A quantum dot of 21 unit cubes in four layers

Layer 1:
· · · · ·
· · A · ·
· B C · ·
· D · · ·

Layer 2:
· · · E ·
· F G H I
· J K L ·
M N · · ·

Layer 3:
· · · · ·
· O P · ·
· Q R S ·
· T · · ·

Layer 4:
· · · · ·
· U · · ·
· · · · ·
· · · · ·

Layers are stacked along z, with x to the right and y up the page. Bound the lowest eigenvalue λ of the continuum −∇² in the union of A to U, with ψ = 0 on its surface. Is the seven-point finite-difference eigenvalue a bound here?

Bounds are rounded outwards (lower ones down, upper ones up). Gaps come from the printed bounds.

Enlarging the dot lowers λ, so the enclosing 5×4×4 box gives λ ≥ π²(1/25 + 1/16 + 1/16) ≥ 1.628. The ball of the same volume 21, with a radius just under 1.7115, lies lower too (Faber–Krahn), so λ ≥ π²/1.7115² ≥ 3.369. Along a wall-to-wall chord of length ℓ, the kinetic energy is at least π²/ℓ² per unit probability. Summed over the axis-parallel chords through a point, 1/ℓ² is 1/16 + 1/9 + 1/9 = 41/144 in F; 1/9 + 1/9 + 1/9 = 1/3 in J and Q; 1/16 + 1/9 + 1/4 = 61/144 in G; 1/9 + 1/9 + 1/4 = 17/36 in K, L, N, O and R; 1/9 + 1/4 + 1/4 = 11/18 in B, C and P; 1/16 + 1/9 + 1 = 169/144 in H; and no less in A, D, E, I, M, S, T and U. So λ ≥ 41π²/144 ≥ 2.810.

A plane section, which costs at least its own lowest level (certified separately), can replace two of the chords. Each cube then pays for its section and for the chord normal to it.

normal | sections and their lower bounds | a cheapest cube | λ ≥
x | BDFJNOQTU 2.68; ACGKPR 3.56; EHLS 9.35; I, M 19.73 | F: 2.68 + π²/16 | 3.29
y | BCJKLQRS 2.72; AFGHIOPU 4.16; DMNT 8.10; E 19.73 | J: 2.72 + π²/9 | 3.81
z | EFGHIJKLMN 3.28; OPQRST 4.47; ABCD 8.58; U 19.73 | F: 3.28 + π²/9 | 4.37

The inscribed 2×2×2 box FGJKOPQR gives λ ≤ 3π²/4 ≤ 7.403. A better trial state mixes the normalized ground states of four boxes, each extended by zero: u₁ on FGJKOPQR (2×2×2, level 7.403), u₂ on BCJKQR (2×1×3, level 13.44), u₃ on BDJNQT (1×2×3, level 13.44) and u₄ on FGHJKL (3×2×1, level 13.44). Where they overlap, (∫uᵢuⱼ, ∫∇uᵢ·∇uⱼ) is (0.486, 2.94) for u₁u₂ and u₁u₄; (0.154, 0.170) for u₁u₃; (0.360, 2.18) for u₂u₃; (0.348, 1.63) for u₂u₄; (0.0816, −0.0223) for u₃u₄. These are rounded to the safe side, and ψ = 10u₁ + u₂ + 2u₃ + u₄ has ∫ψ² ≥ 134.0624 and ∫|∇ψ|² ≤ 957.2308, so λ ≤ 7.141.

Hersch's method gives each shared face its own number p, and adds p∫ψ² over that face to the energy on one side and −p∫ψ² on the other, which changes nothing in total. Each cube then separates into intervals with these Robin coefficients at their ends (∞ at walls), and λ is at least the lowest cube's level. The table gives each interval's two coefficients and its ground state, with rounded constants and coordinates measured within the cube, and adds up the exact levels, each rounded down.

cube | x ends: ground state | y | z | level ≥
A | (∞, ∞): sin(πx) | (−1, ∞): (1−y) | (∞, −2.1): sinh(2.03z) | 9.86 − 4.12 = 5.74
B | (∞, −0.4): sin(1.26x) | (2.1, ∞): sin(2.31(1−y)) | (∞, −1.4): sinh(1.14z) | 1.59 + 5.33 − 1.31 = 5.61
C | (0.4, ∞): sin(1.79(1−x)) | (∞, 1): sin(2.03y) | (∞, −1.5): sinh(1.29z) | 3.20 + 4.11 − 1.66 = 5.65
D | (∞, ∞): sin(πx) | (∞, −2.1): sinh(2.03y) | (∞, −1): z | 9.86 − 4.12 = 5.74
E | (∞, ∞): sin(πx) | (−3.7, ∞): sinh(3.70(1−y)) | (∞, ∞): sin(πz) | 9.86 − 13.66 + 9.86 = 6.06
F | (∞, −0.6): sin(1.05x) | (−0.5, ∞): sin(1.17(1−y)) | (∞, 0.4): sin(1.79z) | 1.10 + 1.35 + 3.20 = 5.65
G | (0.6, 2.1): sin(1.39(1−x) + 0.59) | (−0.3, ∞): sin(1.35(1−y)) | (2.1, 0.5): sin(1.35z + 0.57) | 1.93 + 1.82 + 1.82 = 5.57
H | (−2.1, 3.7): sinh(2.08(1−x) + 0.64) | (−0.6, 3.7): sin(0.653(1−y) + 0.17) | (∞, ∞): sin(πz) | −4.34 + 0.42 + 9.86 = 5.94
I | (−3.7, ∞): sinh(3.70(1−x)) | (∞, ∞): sin(πy) | (∞, ∞): sin(πz) | −13.66 + 9.86 + 9.86 = 6.06
J | (∞, 0): sin(πx/2) | (1.7, 0.5): cos(1.29y − 0.92) | (1.4, 0.4): cos(1.19z − 0.87) | 2.46 + 1.66 + 1.41 = 5.53
K | (0, 1.7): cos(1.03x) | (∞, 0.3): sin(1.74y) | (1.5, 0.4): cos(1.21z − 0.89) | 1.05 + 3.03 + 1.46 = 5.54
L | (−1.7, ∞): sinh(1.55(1−x)) | (∞, 0.6): sin(1.88y) | (∞, 1.3): sin(2.12z) | −2.42 + 3.53 + 4.49 = 5.60
M | (∞, −3.7): sinh(3.70x) | (∞, ∞): sin(πy) | (∞, ∞): sin(πz) | −13.66 + 9.86 + 9.86 = 6.06
N | (3.7, ∞): sin(2.54(1−x)) | (∞, −1.7): sinh(1.55y) | (1, 0.9): cos(1.28z − 0.66) | 6.45 − 2.42 + 1.63 = 5.66
O | (∞, −0.1): sin(1.50x) | (0, ∞): cos(πy/2) | (−0.4, 3.7): sin(0.916(1−z) + 0.24) | 2.26 + 2.46 + 0.83 = 5.55
P | (0.1, ∞): sin(1.63(1−x)) | (−0.4, ∞): sin(1.26(1−y)) | (−0.5, ∞): sin(1.17(1−z)) | 2.66 + 1.59 + 1.35 = 5.60
Q | (∞, 0.2): sin(1.69x) | (2.2, 0): cos(1.11(1−y)) | (−0.4, ∞): sin(1.26(1−z)) | 2.85 + 1.22 + 1.59 = 5.66
R | (−0.2, 1.9): sin(0.908(1−x) + 0.45) | (∞, 0.4): sin(1.79y) | (−0.4, ∞): sin(1.26(1−z)) | 0.82 + 3.20 + 1.59 = 5.61
S | (−1.9, ∞): sinh(1.80(1−x)) | (∞, ∞): sin(πy) | (−1.3, ∞): sinh(0.978(1−z)) | −3.24 + 9.86 − 0.96 = 5.66
T | (∞, ∞): sin(πx) | (∞, −2.2): sinh(2.14y) | (−0.9, ∞): sin(0.542(1−z)) | 9.86 − 4.58 + 0.29 = 5.57
U | (∞, ∞): sin(πx) | (∞, ∞): sin(πy) | (−3.7, ∞): sinh(3.70(1−z)) | 9.86 + 9.86 − 13.66 = 6.06

Hence λ ≥ 5.53, set by J, which beats the planes' 4.37. Subdividing tightens this. Each row below uses the optimal p on its grid for the lower bound, and Rayleigh–Ritz with piecewise triquadratic functions for the upper one. Graded parts grow as 1:3:5 from both ends.

parts per side | numbers p | functions | lower | upper | gap/upper | time
1 | 31 | 65 | 5.61 | 6.31 | 11% | 20 ms
2 equal | 376 | 883 | 5.80 | 6.20 | 6.5% | 0.1 s
4 equal | 3520 | 8807 | 5.96 | 6.16 | 3.2% | 1.4 s
4 graded | 3520 | 8807 | 6.01 | 6.14 | 2.1% | 1.4 s
6 graded | 12456 | 31835 | 6.065 | 6.132 | 1.1% | 16 s

On a box, the seven-point Laplacian always underestimates λ. On this region it gives, in floating point:

spacing | inner points | eigenvalue | verdict
1/2 | 65 | 6.388 | too high
1/3 | 317 | 6.349 | too high
1/4 | 883 | 6.302 | too high
1/6 | 3461 | 6.243 | too high
1/8 | 8807 | 6.211 | too high

So it is not a lower bound here.